Testing six moments of three qubits

X, Y, Z are Pauli matrices. Does any state have these means?
  (a) ⟨X₃⟩ = −0.4, ⟨Z₁⟩ = 0.6, ⟨Y₂Y₃⟩ = 0, ⟨Z₁Z₂⟩ = 0.8, ⟨Z₁Y₂Y₃⟩ = 0.5, ⟨Z₁Z₂X₃⟩ = −0.2
  (b) ⟨X₃⟩ = 0.4, ⟨Z₁⟩ = −0.6, ⟨Y₂Y₃⟩ = −0.4, ⟨Z₁Z₂⟩ = 0.3, ⟨Z₁Y₂Y₃⟩ = −0.5, ⟨Z₁Z₂X₃⟩ = 0
  (c) ⟨X₃⟩ = −0.6, ⟨Z₁⟩ = 0.8, ⟨Y₂Y₃⟩ = −0.4, ⟨Z₁Z₂⟩ = −0.3, ⟨Z₁Y₂Y₃⟩ = −0.8, ⟨Z₁Z₂X₃⟩ = 0.3
  (d) ⟨X₃⟩ = −0.3, ⟨Z₁⟩ = 0.9, ⟨Y₂Y₃⟩ = −0.9, ⟨Z₁Z₂⟩ = 0.1, ⟨Z₁Y₂Y₃⟩ = −0.9, ⟨Z₁Z₂X₃⟩ = −0.3

(a) For A = x₁·X₂ + x₂·Z₁X₂ + x₃·Z₂Z₃ + x₄·iZ₁Y₃ + x₅·iZ₂Y₃ with real x, every state has ⟨A†A⟩ = xᵀMx ≥ 0. Here Mᵢⱼ is the real part of ⟨Oᵢ†Oⱼ⟩, for the operators O in A:
  M₁₁ = 1; M₁₂ = ⟨Z₁⟩; M₁₃ = 0; M₁₄ = 0; M₁₅ = ⟨Y₂Y₃⟩
  M₂₂ = 1; M₂₃ = 0; M₂₄ = 0; M₂₅ = ⟨Z₁Y₂Y₃⟩
  M₃₃ = 1; M₃₄ = ⟨Z₁Z₂X₃⟩; M₃₅ = ⟨X₃⟩
  M₄₄ = 1; M₄₅ = ⟨Z₁Z₂⟩
  M₅₅ = 1
With the given numbers, M = [[1, 0.6, 0, 0, 0], [0.6, 1, 0, 0, 0.5], [0, 0, 1, −0.2, −0.4], [0, 0, −0.2, 1, 0.8], [0, 0.5, −0.4, 0.8, 1]]. No principal 2 × 2 minor is negative. Completing squares,
  10xᵀMx = (2/5)(5x₁ + 3x₂)² + (1/160)(32x₂ + 25x₅)² + (2/5)(5x₃ − x₄ − 2x₅)² + (3/5)(4x₄ + 3x₅)² − (29/32)x₅².

The squared forms are independent, so a negative coefficient makes xᵀMx negative for some x, and no state has these means. For example, A = X₂ − 2Z₁X₂ + Z₂Z₃ − 2iZ₁Y₃ + 3iZ₂Y₃ demands 19 − 4⟨Z₁⟩ + 6⟨Y₂Y₃⟩ − 12⟨Z₁Y₂Y₃⟩ − 4⟨Z₁Z₂X₃⟩ + 6⟨X₃⟩ − 12⟨Z₁Z₂⟩ ≥ 0, but 19 − 4·0.6 − 12·0.5 − 4·(−0.2) + 6·(−0.4) − 12·0.8 = −0.6.

(b) With the given numbers, M = [[1, −0.6, 0, 0, −0.4], [−0.6, 1, 0, 0, −0.5], [0, 0, 1, 0, 0.4], [0, 0, 0, 1, 0.3], [−0.4, −0.5, 0.4, 0.3, 1]]. Completing squares,
  10xᵀMx = (2/5)(5x₃ + 2x₅)² + (1/10)(10x₄ + 3x₅)² + (2/5)(5x₁ − 3x₂ − 2x₅)² + (1/160)(32x₂ − 37x₅)² − (85/32)x₅².

No state has these means: A = 2X₂ + 2Z₁X₂ − Z₂Z₃ − iZ₁Y₃ + 2iZ₂Y₃ demands 14 + 8⟨Z₁⟩ + 8⟨Y₂Y₃⟩ + 8⟨Z₁Y₂Y₃⟩ + 2⟨Z₁Z₂X₃⟩ − 4⟨X₃⟩ − 4⟨Z₁Z₂⟩ ≥ 0, but 14 + 8·(−0.6) + 8·(−0.4) + 8·(−0.5) − 4·0.4 − 4·0.3 = −0.8.

(c) With the given numbers, M = [[1, 0.8, 0, 0, −0.4], [0.8, 1, 0, 0, −0.8], [0, 0, 1, 0.3, −0.6], [0, 0, 0.3, 1, −0.3], [−0.4, −0.8, −0.6, −0.3, 1]]. Completing squares,
  10xᵀMx = (2/5)(5x₁ + 4x₂ − 2x₅)² + (2/5)(3x₂ − 4x₅)² + (1/2)(−6x₃ − 3x₄ + 2x₅)² + (1/22)(−12x₃ + 11x₄)² − (160/11)x₃².

No state has these means: A = X₂ − 2Z₁X₂ − Z₂Z₃ − 2iZ₂Y₃ demands 10 − 4⟨Z₁⟩ − 4⟨Y₂Y₃⟩ + 8⟨Z₁Y₂Y₃⟩ + 4⟨X₃⟩ ≥ 0, but 10 − 4·0.8 − 4·(−0.4) + 8·(−0.8) + 4·(−0.6) = −0.4.

(d) With the given numbers, M = [[1, 0.9, 0, 0, −0.9], [0.9, 1, 0, 0, −0.9], [0, 0, 1, −0.3, −0.3], [0, 0, −0.3, 1, 0.1], [−0.9, −0.9, −0.3, 0.1, 1]]. Completing squares,
  10xᵀMx = (1/10)(10x₁ + 9x₂ − 9x₅)² + (1/190)(19x₂ − 9x₅)² + (1/10)(10x₃ − 3x₄ − 3x₅)² + (1/910)(91x₄ + x₅)² + (990/1729)x₅².

No square has a negative coefficient, which proves nothing by itself. But the means are those of 3|↑↑↑⟩ − |↑↑↓⟩ + 3|↑↓↓⟩ + |↓↓↓⟩ (with Z = 1 on ↑), of squared norm 20.